The order of the levels of an algebraic well

In the continuum in three dimensions, H = −∇² + V(r) (ħ = 1, mass ½), with V(r) = −400/(1 + r)⁴. A level's label starts with its number of radial nodes plus one. In what order do the lowest levels come, and how short a proof does each step have?

Bounds are rounded outwards (lower ones down, upper ones up), and each staircase's heights away from the curve that it bounds, sometimes with an extra margin. Gaps between levels come from the printed numbers.

At a fixed energy ε, the reduced radial function obeys w″ = Qw, with Q = ℓ(ℓ + 1)/r² + (V − ε). By Sturm's theorem its zeros count the sector's levels below ε, and raising Q can only remove zeros. So a staircase above Q can prove that one level is below ε, and a staircase below Q that the next is above. The table lists consecutive levels from a validated integration, with the running number of states, not counting spin. It then gives the gap to the next level, between the middles of their intervals and relative to the lower one's binding energy, a separating ε, and the fewest steps found for the two staircases, with at most 60 each and round radii.

level | E between | states | gap | ε | steps
1s | −157.7 and −157.6 | 1 | 45% | −122 | 5 + 2
1p | −87.12 and −87.11 | 4 | 30% | −74 | 11 + 11
2s | −61.35 and −61.34 | 5 | 30% | −52 | 13 + 5
1d | −42.89 and −42.88 | 10 | 26% | −37 | 13 + 18
2p | −31.90 and −31.89 | 13 | 33% | −27 | 23 + 17
3s | −21.29 and −21.28 | 14 | 26% | −17 | 21 + 22
1f | −15.72 and −15.71 | 21 | 19% | −14 | 21 + 41
2d | −12.75 and −12.74 | 26 | 28% | −11 | 32 + 45
3p | −9.177 and −9.176 | 29 | – | – | –

Three of these pairs of staircases are written out below. On a step of height ±k², let a be k times its length. Then y = w′/w becomes k(y + k tanh a)/(k + y tanh a) for +k², and k(y − k tan a)/(k + y tan a) for −k². w starts at zero, and the last step adds a zero if it's entered with y < −k. A wall is an infinitely high step, which starts w at zero or ends the count. Each row gives the radius where a step ends, its height (proved in interval arithmetic), a, the new y and the zeros so far. The proof itself uses unrounded a and y.

For 1p < −74, Q = 2/r² + 74 − 400/(1 + r)⁴, and a staircase above Q must give at least one zero:
r | height | a | y | zeros
0.038 | wall | – | ∞ | 0
0.07 | 1114.5 | 1.068 | 42.32 | 0
0.1 | 177.1 | 0.3992 | 21.47 | 0
0.135 | 0.8 | 0.03130 | 12.28 | 0
0.255 | −56.4 | 0.9012 | 0.9100 | 0
0.31 | −41 | 0.3522 | −1.371 | 0
0.37 | −24.9 | 0.2994 | −3.182 | 0
0.45 | −6.6 | 0.2055 | −5.011 | 0
0.57 | 14.4 | 0.4554 | −7.764 | 0
1.1 | 55.1 | 3.934 | 7.680 | 1
∞ | 74.1 | – | k ≈ 8.608 | 1

For 2s > −74, Q = 74 − 400/(1 + r)⁴, and a staircase below Q must give at most one zero:
r | height | a | y | zeros
0.047 | −327 | 0.8499 | 15.89 | 0
0.081 | −259 | 0.5472 | 3.799 | 0
0.115 | −219 | 0.5032 | −3.808 | 0
0.25 | −185 | 1.836 | 22.77 | 1
0.31 | −90 | 0.5692 | 6.586 | 1
0.36 | −62 | 0.3937 | 2.461 | 1
0.41 | −43 | 0.3279 | 0.2041 | 1
0.47 | −28 | 0.3175 | −1.515 | 1
0.55 | −12 | 0.2771 | −2.856 | 1
0.66 | 4 | 0.2200 | −3.508 | 1
∞ | 21 | – | k ≈ 4.583 | 1

For 2s < −52, Q = 52 − 400/(1 + r)⁴, and a staircase above Q must give at least two zeros:
r | height | a | y | zeros
0.079 | −243 | 1.231 | 5.502 | 0
0.11 | −211 | 0.4503 | −1.285 | 0
0.145 | −180 | 0.4696 | −8.506 | 0
0.19 | −147 | 0.5456 | −27.64 | 0
0.34 | −72 | 1.273 | 5.754 | 1
0.39 | −55 | 0.3708 | 2.205 | 1
0.44 | −41 | 0.3202 | 0.07397 | 1
0.49 | −29 | 0.2693 | −1.407 | 1
0.54 | −19 | 0.2179 | −2.555 | 1
0.6 | −9 | 0.1800 | −3.669 | 1
0.69 | 3 | 0.1559 | −5.058 | 1
0.89 | 21 | 0.9165 | −8.673 | 1
∞ | 53 | – | k ≈ 7.280 | 2

For 1d > −52, Q = 6/r² + 52 − 400/(1 + r)⁴, and a staircase below Q must give no zeros:
r | height | a | y | zeros
0.15 | 89.9 | 1.422 | 10.65 | 0
0.42 | −21.5 | 1.252 | −0.4263 | 0
0.52 | −12.4 | 0.3521 | −1.800 | 0
0.65 | −0.8 | 0.1163 | −2.490 | 0
∞ | 12.2 | – | k ≈ 3.493 | 0

For 1d < −37, Q = 6/r² + 37 − 400/(1 + r)⁴, and a staircase above Q must give at least one zero:
r | height | a | y | zeros
0.085 | wall | – | ∞ | 0
0.135 | 578.9 | 1.203 | 28.83 | 0
0.175 | 125.2 | 0.4476 | 16.10 | 0
0.215 | 23.1 | 0.1922 | 10.40 | 0
0.255 | −16.7 | 0.1635 | 6.850 | 0
0.38 | −31.7 | 0.7038 | 1.019 | 0
0.44 | −25 | 0.3000 | −0.4963 | 0
0.5 | −18 | 0.2546 | −1.651 | 0
0.57 | −10.3 | 0.2247 | −2.701 | 0
0.66 | −1.9 | 0.1241 | −3.803 | 0
0.81 | 8.9 | 0.4475 | −5.485 | 0
1.45 | 28.8 | 3.435 | 6.491 | 1
∞ | 37.1 | – | k ≈ 6.091 | 1

For 2p > −37, Q = 2/r² + 37 − 400/(1 + r)⁴, and a staircase below Q must give at most one zero:
r | height | a | y | zeros
0.044 | 733 | 1.191 | 32.58 | 0
0.068 | 162 | 0.3055 | 20.67 | 0
0.094 | −16 | 0.1040 | 13.16 | 0
0.12 | −79 | 0.2311 | 8.207 | 0
0.235 | −108 | 1.195 | −6.042 | 0
0.37 | −99 | 1.343 | 30.21 | 1
0.43 | −62 | 0.4724 | 8.844 | 1
0.48 | −48 | 0.3464 | 4.342 | 1
0.52 | −38 | 0.2466 | 2.371 | 1
0.55 | −31 | 0.1670 | 1.336 | 1
0.59 | −26 | 0.2040 | 0.2668 | 1
0.63 | −20 | 0.1789 | −0.5361 | 1
0.68 | −15 | 0.1936 | −1.332 | 1
0.73 | −9 | 0.1500 | −1.914 | 1
0.79 | −4 | 0.1200 | −2.436 | 1
0.89 | 1 | 0.1000 | −3.085 | 1
1.05 | 8 | 0.4525 | −3.508 | 1
∞ | 16 | – | k ≈ 4.000 | 1